A pentagon in the magnetic field B = 1.2

The vertices are (0, 0), (7, 0), (8, 3), (1, 3) and (0, 2). Bound the lowest eigenvalue λ₁ of the continuum (−i∇ − A)², with curl A = B and hard walls.

Bounds, including that on |A|, are rounded outwards (lower ones down, upper ones up). Percentages come from the printed bounds.

The flux is 1.2×22/2π = 4.20 quanta. Take A = B(−0.8y + 1.2, 0.2x − 0.8).

corner | A/B | squared
(0, 0) | (1.2, −0.8) | 2.08
(7, 0) | (1.2, 0.6) | 1.8
(8, 3) | (−1.2, 0.8) | 2.08
(1, 3) | (−1.2, −0.6) | 1.8
(0, 2) | (−0.4, −0.8) | 0.8

So |A| ≤ 1.45B, and by the triangle inequality no √λₙ moves faster than 1.45 per unit of B. If the bound so carried for level n exceeds Ritz value n − 1, Lehmann–Goerisch restores tight lower bounds below n. Each step thus spends at least one level. At B = 0, where Lehmann–Goerisch starts the chain from Liu's bound on a higher level, 1.2816 ≤ λ₁ ≤ 1.2817. Each row carries one bound to the next field, checks it against the Ritz value below it, and encloses λ₁ there.

at the old B | new B | carried bound | Ritz | λ₁
λ₂₂ ≥ 16.58 | 0.11 | (√16.58 − 0.1595)² ≥ 15.30 | λ₂₁ ≤ 15.02 | 1.284 to 1.285
λ₂₁ ≥ 14.90 | 0.12 | (√14.90 − 0.0145)² ≥ 14.78 | λ₂₀ ≤ 14.50 | 1.285 to 1.286
λ₂₀ ≥ 14.37 | 0.13 | (√14.37 − 0.0145)² ≥ 14.26 | λ₁₉ ≤ 14.05 | 1.285 to 1.286
λ₁₉ ≥ 13.86 | 0.21 | (√13.86 − 0.116)² ≥ 13.00 | λ₁₈ ≤ 12.82 | 1.292 to 1.293
λ₁₈ ≥ 12.69 | 0.26 | (√12.69 − 0.0725)² ≥ 12.17 | λ₁₇ ≤ 12.03 | 1.298 to 1.299
λ₁₆ ≥ 11.85 | 0.32 | (√11.85 − 0.087)² ≥ 11.25 | λ₁₅ ≤ 11.12 | 1.306 to 1.307
λ₁₅ ≥ 11.04 | 0.33 | (√11.04 − 0.0145)² ≥ 10.94 | λ₁₄ ≤ 10.78 | 1.308 to 1.309
λ₁₄ ≥ 10.70 | 0.37 | (√10.70 − 0.058)² ≥ 10.32 | λ₁₃ ≤ 10.17 | 1.315 to 1.316
λ₁₃ ≥ 10.11 | 0.43 | (√10.11 − 0.087)² ≥ 9.564 | λ₁₂ ≤ 9.453 | 1.327 to 1.328
λ₁₂ ≥ 9.423 | 0.45 | (√9.423 − 0.029)² ≥ 9.245 | λ₁₁ ≤ 9.183 | 1.331 to 1.332
λ₁₁ ≥ 9.117 | 0.61 | (√9.117 − 0.232)² ≥ 7.769 | λ₁₀ ≤ 7.706 | 1.372 to 1.373
λ₁₀ ≥ 7.673 | 0.68 | (√7.673 − 0.1015)² ≥ 7.120 | λ₉ ≤ 7.052 | 1.394 to 1.395
λ₉ ≥ 7.025 | 0.77 | (√7.025 − 0.1305)² ≥ 6.350 | λ₈ ≤ 6.296 | 1.425 to 1.426
λ₈ ≥ 6.272 | 0.84 | (√6.272 − 0.1015)² ≥ 5.773 | λ₇ ≤ 5.736 | 1.452 to 1.453
λ₇ ≥ 5.714 | 0.92 | (√5.714 − 0.116)² ≥ 5.172 | λ₆ ≤ 5.129 | 1.485 to 1.486
λ₆ ≥ 5.122 | 0.96 | (√5.122 − 0.058)² ≥ 4.862 | λ₅ ≤ 4.832 | 1.503 to 1.504
λ₅ ≥ 4.808 | 1.17 | (√4.808 − 0.3045)² ≥ 3.565 | λ₄ ≤ 3.540 | 1.606 to 1.607
λ₄ ≥ 3.525 | 1.2 | (√3.525 − 0.0435)² ≥ 3.363 | λ₃ ≤ 2.647 | 1.62315 to 1.62318

After 18 steps with 636 quintic functions (4.3 s), 1.62315 ≤ λ₁ ≤ 1.62318, a width of 0.0088% of the magnetic shift, which is about 1.62318 − 1.2816 = 0.34158. Also 2.008 ≤ λ₂ ≤ 2.009 and 2.646 ≤ λ₃ ≤ 2.647. The Landau bound λ₁ ≥ B reaches 74% of λ₁, and the diamagnetic bound, which is the field-free 1.2816, reaches 79%. Uncertified, the field-free state has the position covariance C ≈ [1.75, 0.016; 0.016, 0.293], so its shift B² det C/tr C ≈ 0.361 in the best linear gauge is 1.06 times the true one.